Choosing moments to bound the energy of a 10-site piece of the triangular lattice in the Hubbard model

The sites, with one orbital each, lie on a triangular grid:

 1   2       3   4
   5   6   7   8
     9  10

The 16 nearest-neighbour bonds are 1–2, 3–4, 5–6–7–8, 9–10, 1–5, 2–5, 2–6, 3–7, 3–8, 4–8, 5–9, 6–9, 6–10 and 7–10. The Hamiltonian is H = −t Σ hᵢⱼ + U Σ nᵢ↑nᵢ↓, where hᵢⱼ = Σσ (c†ᵢσ cⱼσ + h.c.) hops along a bond. Here t = 1 and U = 2, so energies are in units of t.

E₀ is the lowest energy of this finite lattice model with eight electrons. Which of 10 families of constraints raise a lower bound on it most cheaply?

Bounds are rounded outwards (lower ones down, upper ones up). Unless stated otherwise, gaps and percentages come from the printed numbers.

The one-electron levels are −3.492, −2.518, −1.414, −0.153, 0.550, 0.720, 1, 1.414, 1.794 and 2.098, so eight free electrons close a shell below a gap of 0.703, at a total of −15.15. With the interaction, the best determinant found gives E₀ ≤ −11.837, and a Lanczos vector of spin 0 over 44,100 determinants gives E₀ ≤ −12.331. Their difference, 0.494, serves as the correlation energy.

A ground state makes the matrix ⟨A†B⟩ positive semidefinite for A, B in any list of operators, and has ⟨A†(Σnᵢ − 8)⟩ = 0, so the least ⟨H⟩ under these conditions is a lower bound. The first list has 1, cᵢσ, nᵢ, nᵢ↑nᵢ↓, cᵢ↑cᵢ↓, the spins Sᵢ and their adjoints. Averaging over spin rotations and the symmetry (3↔8) leaves 276 unknown moments, and the bound is −15.119. No state has the optimal moments found. They make site 7 empty, single and double with probabilities p₀ = 0.000, p₁ = 1.000 and p₂ = 0.000, for which Cauchy–Schwarz limits √(⟨h₃₇⟩² + ⟨h₆₇⟩² + ⟨h₇₈⟩² + ⟨h₇,₁₀⟩²) to √(8p₁)(√p₀ + √p₂) = 0.00, yet they have √(0.767² + 0.808² + 0.767² + 1.027²) = 1.70.

At site 2 the equations of motion are
  [c₂↑, H] = −c₁↑ − c₅↑ − c₆↑ + 2n₂↓c₂↑,
  [n₂↓c₂↑, H] = 2n₂↓c₂↑ − (n₂↓c₁↑ − S⁻₂c₁↓ + c†₁↓c₂↑c₂↓) − (n₂↓c₅↑ − S⁻₂c₅↓ + c†₅↓c₂↑c₂↓) − (n₂↓c₆↑ − S⁻₂c₆↓ + c†₆↓c₂↑c₂↓).
They suggest some of these 10 candidates, each taken together with adjoints, spin-rotated images and i ↔ j:
- Hubbard operators: nᵢ↓cᵢ↑ on the 10 sites
- bond hops: c†ᵢσ cⱼσ′ on the 16 bonds
- spin-dressed electrons: Sᶻᵢcⱼ↑ + S⁻ᵢcⱼ↓ on the 16 bonds
- charge-dressed electrons: nᵢcⱼ↑ on the 16 bonds
- pair-dressed holes: c†ⱼ↓cᵢ↑cᵢ↓ on the 16 bonds
- spin-3/2 operators: S⁺ᵢcⱼ↓ on the 16 bonds
- electron triples: cᵢ↑cᵢ↓cⱼ↑ on the 16 bonds
- distant spin dressings: Sᶻᵢcₖ↑ + S⁻ᵢcₖ↓ on the 13 pairs i, k two bonds apart
- distant pairs: cᵢσ cₖσ′ on the 13 pairs i, k two bonds apart
- three-site density matrices: ρ ⪰ 0 on the 25 connected triples

Each round tries every candidate left. The table gives the share of the remaining gap that it closes, and in brackets the moments that it adds. Of those that close at least 2% and a third of the round's largest share, the best per added moment is kept. A row ends when its family is kept, and too large means over 3500 moments. Nothing tried in round 5 reaches 2%, so we stop there. Figures for sets whose bounds aren't printed use unrounded values.

candidate | round 1 | round 2 | round 3 | round 4 | round 5
Hubbard operators | 81% (110)
bond hops | 72% (603) | 24% (576) | 5% (493) | 5% (423) | too large
spin-dressed electrons | 0% (555) | 67% (672)
charge-dressed electrons | 36% (535) | 28% (652) | 21% (1067) | 25% (1353)
pair-dressed holes | 40% (509) | 9% (676) | 15% (1089) | 18% (1383) | too large
spin-3/2 operators | 0% (444) | 0% (416) | 3% (200) | 3% (100) | 1% (100)
electron triples | 0% (463) | 0% (435) | 0% (401) | 0% (401) | too large
distant spin dressings | 0% (402) | 34% (521) | 46% (917)
distant pairs | 3% (217) | 0% (195) | 1% (195) | 0% (174) | too large
three-site density matrices | 54% (1518) | 29% (1444) | 16% (1186) | 19% (1126) | too large

round | added | moments | largest block | seconds for the kept set | E₀ ≥ | gap/correlation energy
1 | Hubbard operators | 386 | 18 | 0.08 | −12.873 | 110%
2 | spin-dressed electrons | 1058 | 45 | 1.1 | −12.509 | 36%
3 | distant spin dressings | 1975 | 67 | 2.7 | −12.428 | 20%
4 | charge-dressed electrons | 3328 | 94 | 13 | −12.404 | 15%

The spin-dressed electrons work together with the Hubbard operators: they raise the bound by under 0.001 in round 1, but by 0.364 in round 2. Once the Hubbard operators are in, the gain from bond hops falls from 2.015 to 0.130. Leaving one family out of the final set multiplies its gap by 12 (Hubbard operators), 3.2 (spin-dressed electrons), 1.95 (distant spin dressings) and 1.33 (charge-dressed electrons).

Here are some uncertified moments of the optima found, beside the symmetry-averaged trial state's. Spin correlations are left out where the energy needn't fix them yet.

moment | round 1 | round 2 | round 4 | trial state
⟨n₁⟩ | 0.836 | 0.822 | 0.807 | 0.784
⟨n₂⟩ | 0.808 | 0.791 | 0.790 | 0.793
⟨n₃⟩ | 0.693 | 0.668 | 0.672 | 0.671
⟨n₄⟩ | 0.852 | 0.872 | 0.871 | 0.876
⟨n₅⟩ | 0.780 | 0.786 | 0.801 | 0.803
⟨n₁↑n₁↓⟩ | 0.068 | 0.086 | 0.089 | 0.090
⟨n₂↑n₂↓⟩ | 0.080 | 0.094 | 0.097 | 0.102
⟨n₃↑n₃↓⟩ | 0.069 | 0.074 | 0.075 | 0.077
⟨n₄↑n₄↓⟩ | 0.072 | 0.100 | 0.109 | 0.120
⟨n₅↑n₅↓⟩ | 0.083 | 0.105 | 0.113 | 0.121
⟨h₁₂⟩ | 1.211 | 1.276 | 1.359 | 1.420
⟨h₁₅⟩ | 0.939 | 0.847 | 0.811 | 0.801
⟨h₂₅⟩ | 0.946 | 0.920 | 0.894 | 0.870
⟨h₂₆⟩ | 0.641 | 0.590 | 0.548 | 0.517
⟨h₃₄⟩ | 1.037 | 1.029 | 1.024 | 1.036
⟨S₁·S₂⟩ | – | −0.262 | −0.288 | −0.293
⟨S₁·S₅⟩ | – | −0.105 | −0.083 | −0.070
⟨S₂·S₅⟩ | – | −0.101 | −0.090 | −0.084
⟨S₂·S₆⟩ | – | −0.046 | −0.033 | −0.029

The mean occupations per one-electron orbital, each rounded on its own, are:

level | round 1 | round 2 | round 4 | trial state
−3.492 | 1.991 | 1.977 | 1.976 | 1.977
−2.518 | 1.985 | 1.967 | 1.967 | 1.966
−1.414 | 1.956 | 1.932 | 1.940 | 1.940
−0.153 | 1.378 | 1.709 | 1.783 | 1.874
0.550 | 0.350 | 0.233 | 0.139 | 0.068
0.720 | 0.209 | 0.098 | 0.082 | 0.069
1.000 | 0.073 | 0.020 | 0.024 | 0.018
1.414 | 0.052 | 0.030 | 0.042 | 0.040
1.794 | 0.002 | 0.019 | 0.024 | 0.025
2.098 | 0.003 | 0.014 | 0.023 | 0.022

With the multipliers checked in interval arithmetic, the families kept give −12.404 ≤ E₀ ≤ −12.331. For other values of U, here is the bracket with the first list and Hubbard operators, and the share of it that one more family closes. Families that would need 1800 moments or more in the original model are left out.

U | −8 | −2 | 1 | 4 | 8 | 16
E₀ ≤ | −36.786 | −19.067 | −13.609 | −10.489 | −8.581 | −7.150
E₀ ≥ | −38.015 | −19.490 | −13.786 | −11.627 | −10.168 | −8.863
bond hops | 2% | 12% | 21% | 20% | 16% | 11%
spin-dressed electrons | 12% | 34% | 70% | 62% | 60% | 59%
charge-dressed electrons | 40% | 41% | 41% | 20% | 18% | 20%
pair-dressed holes | 14% | 15% | 14% | 7% | 6% | 7%
spin-3/2 operators | 0% | 0% | 0% | 0% | 0% | 0%
electron triples | 0% | 0% | 0% | 0% | 0% | 0%
distant spin dressings | 5% | 22% | 38% | 33% | 40% | 46%
distant pairs | 0% | 0% | 0% | 0% | 0% | 0%